Superlattice of three kinds of layer, with ε₁, ε₂, ε₃, ε₄, ε₅, ε₆, ε₇ and ε₈

An infinite stack has layers of kinds A, B and C. A bracket is 1 if the layers that end at i match it, forwards or backwards, and 0 otherwise, where a dot matches any layer. The energy is the sum over i of w = ε₁[B] + ε₂[AB] + ε₃[AC] + ε₄[BC] + ε₅[A.C] + ε₆[ABA] + ε₇[B.B] + ε₈[B.C]. Bound the least energy per layer, E₀, over all sequences, for (ε₁, ε₂, ε₃, ε₄, ε₅, ε₆, ε₇, ε₈) = (−1, −1, 1, 2, 1, 2, 2, 1), (2, −2, 1, 2, 2, 2, 2, −2) and (4, −7, −6, −6, −2, 4, −5, −6).

A sequence is a walk v → v′ on 9 states, the last two symbols, and w(x) is the cost of appending x. For any function u, u(v′) − u(v) telescopes, so E₀ ≥ min [w + u(v′) − u(v)] over all steps. Any cycle's mean cost is an upper bound, and the best u reaches the minimum mean cycle.

For (−1, −1, 1, 2, 1, 2, 2, 1), no step is cheaper than appending B to AA, so E₀ ≥ −1 − 1 = −2. Let fₖ(v) = min [w + fₖ₋₁(v′)], with f₀ = 0, be the least cost of k steps from v.

v | w(A) | w(B) | w(C) | f₁ | f₂ | f₃ | f₄
AA | 0 | −2 | 2 | −2 | −3 | −4 | −4
AB | 1 | −1 | 3 | −1 | −2 | −2 | −4
AC | 1 | 1 | 1 | 1 | 0 | −1 | −2
BA | 0 | 0 | 2 | 0 | −2 | −3 | −4
BB | −1 | 1 | 3 | −1 | −1 | −3 | −4
BC | 1 | 3 | 1 | 1 | 0 | −1 | −2
CA | 1 | −1 | 1 | −1 | −2 | −3 | −3
CB | 0 | 0 | 2 | 0 | −1 | −2 | −3
CC | 2 | 2 | 0 | 0 | 0 | 0 | −1

Cutting the walk into free pieces of k steps gives E₀ ≥ min fₖ/k = −2, −3/2, −4/3, −1. Karp's algorithm finds the cycle (AABB), which gives E₀ ≤ −1, leaving gaps of 29%, 14%, 9.5%, 0. Gaps are relative to the full range of the energy per layer, from the minimum to the maximum mean cycle, 7/2. Take u = min [fₖ + k] over k = 0 to 4. Then no excess Δ = w + u(v′) − u(v) + 1 is negative:

v | u | Δ(A) | Δ(B) | Δ(C)
AA | −1 | 1 | 0 | 4
AB | 0 | 2 | 0 | 4
AC | 0 | 2 | 2 | 2
BA | 0 | 0 | 1 | 3
BB | 0 | 0 | 2 | 4
BC | 0 | 2 | 4 | 2
CA | 0 | 1 | 0 | 2
CB | 0 | 1 | 1 | 3
CC | 0 | 3 | 3 | 1

Δ vanishes along BB → BA → AA → AB → BB, which repeats (AABB), so E₀ = (ε₁ + ε₂)/2 = −1. No other cycle ties. A cheapest fault, …(AABB) ABB (AABB)…, pays 1 on BA → AB. Now vary ε₂ alone. As E₀ is concave, certificates at the crossings and limits (not shown) prove the whole table.

a ground state | E₀ | range
(AB) | (3 + 2ε₂)/2 | ε₂ ≤ −9/2
(ABB) | 2ε₂/3 | −9/2 ≤ ε₂ ≤ −3
(AABB) | (ε₂ − 1)/2 | −3 ≤ ε₂ ≤ 1
(A) | 0 | ε₂ ≥ 1

For (2, −2, 1, 2, 2, 2, 2, −2), no step is cheaper than appending A to BB, so E₀ ≥ −2.

v | w(A) | w(B) | w(C) | f₁ | f₂ | f₃ | f₄
AA | 0 | 0 | 3 | 0 | 0 | −1 | −1
AB | 0 | 2 | 4 | 0 | −1 | −1 | −2
AC | 1 | 4 | 2 | 1 | −1 | −1 | −2
BA | 0 | 2 | −1 | −1 | 0 | −2 | −2
BB | −2 | 4 | 0 | −2 | −3 | −2 | −4
BC | 1 | 6 | −2 | −2 | −2 | −2 | −2
CA | 2 | −2 | 1 | −2 | −2 | −3 | −3
CB | 0 | 0 | 2 | 0 | −2 | −3 | −2
CC | 3 | 2 | 0 | 0 | 0 | 0 | −1

So E₀ ≥ min fₖ/k = −2, −3/2, −1, −1. Karp's algorithm finds the cycle (ABAC), which gives E₀ ≤ −1/2, leaving gaps of 33%, 22%, 11%, 11%. Gaps are relative to the full range, 9/2. Take u = min [fₖ + (1/2)k] over k = 0 to 4. Then no excess Δ = w + u(v′) − u(v) + 1/2 is negative:

v | u | Δ(A) | Δ(B) | Δ(C)
AA | 0 | 1/2 | 1/2 | 7/2
AB | 0 | 0 | 1/2 | 3
AC | 0 | 0 | 3 | 5/2
BA | −1/2 | 1 | 3 | 0
BB | −2 | 0 | 9/2 | 1
BC | −3/2 | 3/2 | 13/2 | 0
CA | −3/2 | 4 | 0 | 3
CB | −3/2 | 3/2 | 0 | 5/2
CC | 0 | 2 | 1 | 1/2

Δ vanishes along AC → CA → AB → BA → AC, which repeats (ABAC), so E₀ = (ε₁ + 2ε₂ + 2ε₃ + ε₆ + 2ε₈)/4 = −1/2. No other cycle ties. A cheapest fault, …(ABAC) ABBAC (ABAC)…, pays 1/2 on AB → BB. Now vary ε₄ alone.

a ground state | E₀ | range
(BC) | 2 + ε₄ | ε₄ ≤ −8
(BCC) | (2ε₄ − 2)/3 | −8 ≤ ε₄ ≤ −2
(BBCC) | (ε₄ − 2)/2 | −2 ≤ ε₄ ≤ 1
(ABAC) | −1/2 | ε₄ ≥ 1

For (4, −7, −6, −6, −2, 4, −5, −6), no step is cheaper than appending C to BA, so E₀ ≥ −6 − 6 = −12.

v | w(A) | w(B) | w(C) | f₁ | f₂ | f₃ | f₄ | f₅
AA | 0 | −3 | −8 | −8 | −14 | −23 | −31 | −39
AB | −3 | 4 | −8 | −8 | −15 | −24 | −36 | −43
AC | −6 | −2 | −2 | −6 | −15 | −23 | −31 | −39
BA | 0 | −8 | −12 | −12 | −18 | −27 | −35 | −44
BB | −7 | −1 | −12 | −12 | −19 | −28 | −40 | −47
BC | −6 | −7 | −6 | −7 | −16 | −28 | −35 | −43
CA | −2 | −9 | −6 | −9 | −17 | −24 | −33 | −45
CB | −9 | −2 | −6 | −9 | −21 | −27 | −36 | −44
CC | −8 | −8 | 0 | −8 | −17 | −29 | −35 | −44

So E₀ ≥ min fₖ/k = −12, −21/2, −29/3, −10, −47/5. Karp's algorithm finds the cycle (ABCBAC), which gives E₀ ≤ −17/2, leaving gaps of 41%, 24%, 14%, 18%, 11%. Gaps are relative to the full range, 17/2. Take u = min [fₖ + (17/2)k] over k = 0 to 5. Then no excess Δ = w + u(v′) − u(v) + 17/2 is negative:

v | u | Δ(A) | Δ(B) | Δ(C)
AA | 0 | 17/2 | 7/2 | 1/2
AB | −2 | 4 | 17/2 | 0
AC | 0 | 0 | 5/2 | 3
BA | −7/2 | 12 | 2 | 0
BB | −6 | 4 | 15/2 | 0
BC | −5/2 | 5/2 | 0 | 3/2
CA | −5/2 | 9 | 0 | 5
CB | −4 | 0 | 9/2 | 4
CC | −7/2 | 3/2 | 0 | 17/2

Δ vanishes along AC → CA → AB → BC → CB → BA → AC, which repeats (ABCBAC), so E₀ = (2ε₁ + 2ε₂ + 2ε₃ + 2ε₄ + 2ε₅ + ε₇ + 2ε₈)/6 = −17/2. No other cycle ties. A cheapest fault, …(ABCBAC) ABCCBAC (ABCBAC)…, pays 3/2 on BC → CC. Now vary ε₅ alone.

a ground state | E₀ | range
(AACC) | ε₅ − 3 | ε₅ ≤ −26/3
(ABCBACC) | (4ε₅ − 47)/7 | −26/3 ≤ ε₅ ≤ −47/10
(ABCBAC) | (2ε₅ − 47)/6 | −47/10 ≤ ε₅ ≤ 1
(ABAC) | −15/2 | ε₅ ≥ 1